Freezing one spin at a time: a lower bound for an icosahedron in the Hubbard model

The 12 sites have one orbital each, and the 30 bonds are 1–2–…–7, 8–9–10–11–12, 1–6, 1–8, 1–9, 1–12, 2–6, 2–7, 2–9, 3–7, 3–9, 3–10, 4–7, 4–10, 4–11, 5–7, 5–11, 5–12, 6–12, 8–10, 8–11 and 8–12. The Hamiltonian is H = −t Σ hᵢⱼ + U Σ nᵢ↑nᵢ↓, where hᵢⱼ = Σσ (c†ᵢσ cⱼσ + h.c.) hops along a bond. Here t = 1 and U = 1, so energies are in units of t.

We bound E₀, the lowest energy of this finite lattice model with 12 electrons, from below using only 12×12 matrices.

Bounds are rounded outwards (lower ones down, upper ones up), unless marked “about”. Percentages come from the printed numbers.

The one-electron levels are −5, −2.236 (three times), 1 (five times) and 2.236 (three times), so 12 free electrons leave an open shell, with four in the five orbitals at 1. Minimizing the one-body part and the interaction separately gives about −19.42. From above, the best determinant found, which breaks spin symmetry with |n↑ − n↓| up to 0.37, gives −16.784 and a Lanczos vector of spin 0 over 853,776 determinants gives E₀ ≤ −16.894, a correlation energy of 0.110.

Every multiplet has a state with six electrons of each spin. Write H = H↑ + H↓, where H↑ has the up spins' one-body terms and half of the interaction. The down electrons don't move in H↑ (a Falicov–Kimball model), so its minimum is found by freezing them on six sites, raising those by 0.5, and filling the lowest six levels. H↓ has the same minimum. There are 924 patterns, in 18 symmetry classes, and all were bounded in interval arithmetic in <0.01 s. These are the lowest eight and the highest two. A bond is cut if just one of its ends holds a frozen electron.

frozen on | equivalent patterns | bonds cut | moving electrons there | energy ≥
{1, 4, 6, 7, 8, 10} | 10 | 18 | 1.85 | −8.7447
{1, 4, 5, 7, 8, 9} | 10 | 18 | 1.86 | −8.7430
{1, 3, 4, 5, 6, 9} | 30 | 18 | 2.00 | −8.6543
{1, 2, 4, 5, 7, 8} | 120 | 18 | 2.01 | −8.6525
{1, 3, 4, 5, 7, 8} | 30 | 18 | 2.03 | −8.6503
{1, 2, 4, 5, 7, 9} | 30 | 16 | 2.06 | −8.6389
{1, 2, 3, 4, 7, 8} | 120 | 16 | 2.07 | −8.6376
{1, 2, 4, 6, 7, 8} | 30 | 16 | 2.08 | −8.6366
{1, 2, 3, 5, 6, 7} | 20 | 12 | 2.44 | −8.3517
{2, 3, 4, 5, 6, 7} | 12 | 10 | 2.46 | −8.3475

With {1, 4, 6, 7, 8, 10} frozen, the filled levels are −4.760, −2.212, −1.886 (twice) and 1 (twice), and the next is 1.260. Before rounding, the filled levels add up to the table's first energy, so E₀ ≥ 2×(−8.7447) = −17.4894. That closes 76% of the distance from −19.42 to the upper bound and leaves 541% of the correlation energy. A term Σ wᵢ(nᵢ↑ − nᵢ↓) can be moved from one half to the other, but all sites are equivalent and the bound is concave in w, so that gains nothing. For other U and electron numbers N the same steps give:

U | N | a lowest pattern at w = 0 | bonds cut | E₀ ≥ | E₀ ≤ (determinant)
−4 | 12 | {1, 4, 5, 7, 8, 9} | 18 | −36.650 | −33.690
0.5 | 12 | {1, 4, 6, 7, 8, 10} | 18 | −18.435 | −18.091
2 | 12 | {1, 4, 6, 7, 8, 10} | 18 | −15.715 | −14.239
4 | 12 | {1, 4, 6, 7, 8, 10} | 18 | −12.650 | −9.564
8 | 12 | {1, 4, 6, 7, 8, 10} | 18 | −8.402 | −4.810
16 | 12 | {1, 2, 3, 4, 5, 8} | 20 | −4.617 | −2.475
1 | 6 | {1, 2, 4} | 13 | −18.552 | −18.280
1 | 8 | {1, 3, 5, 8} | 18 | −22.183 | −22.083
1 | 10 | {1, 2, 4, 5, 8} | 19 | −19.847 | −19.435
1 | 14 | {1, 2, 4, 6, 7, 8, 10} | 17 | −14.250 | −13.690
1 | 16 | {1, 2, 3, 4, 5, 6, 7, 9} | 10 | −10.611 | −10.179
1 | 18 | {1, 2, 3, 4, 5, 6, 7, 9, 10} | 9 | −6.813 | −6.666